Certified correlations of the spin-(1, ½) compass bond-alternating chain with rhombic anisotropy

Each cell n ∈ ℤ has spins aₙ and bₙ of lengths 1 and ½ (ħ = 1), and

H = Σₙ [aˣₙbˣₙ + 0.5 bᶻₙaᶻₙ₊₁ − 0.1 [(aˣₙ)² − (aʸₙ)²]].

Bound the mean of O = aᶻₙbᶻₙ, averaged over n, in every ground state, and then other correlations.

Bounds, including those on probabilities, are rounded outwards (lower ones down, upper ones up). Widths and probabilities come from the printed bounds.

The spectrum of O runs from −0.5 to 0.5. A matrix-product state of bond dimension χ = 16 has energy at most U = −0.574174 per cell. A ground state of H is a trial state for H + tΣₙO, so if that operator's energy is at least L(t), then t⟨O⟩ ≥ L(t) − U.

For t = 0.5, that operator is the sum of the translates of

K = aˣ₁bˣ₁ + 0.5 bᶻ₁aᶻ₂ − 0.0625 [(aˣ₁)² − (aʸ₁)²] − 0.0375 [(aˣ₂)² − (aʸ₂)²] + 0.5 aᶻ₁bᶻ₁.

The sectors of K begin at −0.7084 for even parity under Π(−1)^(s − m) and −0.7084 for odd. So ⟨O⟩ ≥ (−0.709 + 0.574174)/0.5 ≥ −0.270.

For t = −0.5, take

K = aˣ₁bˣ₁ + 0.5 bᶻ₁aᶻ₂ − 0.0625 [(aˣ₁)² − (aʸ₁)²] − 0.0375 [(aˣ₂)² − (aʸ₂)²] − 0.5 aᶻ₁bᶻ₁.

The sectors of K begin at −0.7084 for even parity and −0.7084 for odd. So ⟨O⟩ ≤ (−0.709 + 0.574174)/(−0.5) ≤ 0.270.

Averaged over translations, any state's density matrix on the consecutive sites a₁, b₁, a₂, b₂, a₃, b₃ (written a₁…b₃) has equal marginals on its first and last four spins. Minimizing the energy over all such matrices, at round values of t picked with hindsight from the optimization below, gives:

t | L(t) | ⟨O⟩
−0.01 | −0.57457 | ≤ 0.040
−0.005 | −0.57437 | ≤ 0.040
−0.002 | −0.574255 | ≤ 0.041
0.002 | −0.574255 | ≥ −0.041
0.005 | −0.57437 | ≥ −0.040
0.01 | −0.57457 | ≥ −0.040

With t optimized for each side, and shown rounded, the interval closes as follows. Each row rests on separate certificates, which are not printed. Widths are fractions of the operator's spectral range.

best cluster tried of each length, by L(0) | L(0) | best t (lower, upper) | ⟨O⟩ | width | time
a₁b₁a₂ | −0.57464 | 0.043, −0.043 | −0.105 to 0.105 | 21% | 0.04 s
b₁…a₃ | −0.57448 | 0.044, −0.044 | −0.105 to 0.105 | 21% | 0.05 s
a₁…a₃ | −0.574187 | 0.0057, −0.0057 | −0.039 to 0.039 | 7.8% | 0.2 s
a₁…b₃ | −0.574184 | 0.0057, −0.0057 | −0.039 to 0.039 | 7.8% | 1 s

Without any U, a₁…b₃ allows −0.5 to 0.5; with U = −0.552 (χ = 1), −0.205 to 0.205.

The same method bounds other means. The last two columns, from the density matrix that gives L(0) and from the trial state, are uncertified.

operator | spectral range | proved on a₁…b₃ | width | at L(0) | trial state
aˣₙbˣₙ | 1 | −0.4751 to −0.4729 | 0.22% | −0.4740 | −0.4740
bᶻₙaᶻₙ₊₁ | 1 | −0.0917 to −0.0877 | 0.40% | −0.0897 | −0.0896
(aˣₙ)² − (aʸₙ)² | 2 | 0.5503 to 0.5565 | 0.31% | 0.5534 | 0.5534
(aᶻₙ)² | 1 | 0.5800 to 0.5867 | 0.67% | 0.5834 | 0.5833
aᶻₙbᶻₙ | 1 | −0.039 to 0.039 | 7.8% | 0.0001 | 0.001
aʸₙbʸₙ | 1 | −0.031 to 0.031 | 6.2% | 0.0001 | 0.0004
bˣₙaˣₙ₊₁ | 1 | −0.487 to 0.487 | 97% | 0.000 | −0.484
bʸₙaʸₙ₊₁ | 1 | −0.078 to 0.078 | 16% | 0.000 | −0.076
aˣₙaˣₙ₊₁ | 2 | −0.950 to 0.950 | 95% | 0.000 | 0.943

These averages over n have consequences. The spin aₙ has z component 0 with mean probability 41.3 to 42.0%. The signs of ⟨aᶻₙbᶻₙ⟩, ⟨aʸₙbʸₙ⟩, ⟨bˣₙaˣₙ₊₁⟩, ⟨bʸₙaʸₙ₊₁⟩ and ⟨aˣₙaˣₙ₊₁⟩ stay open.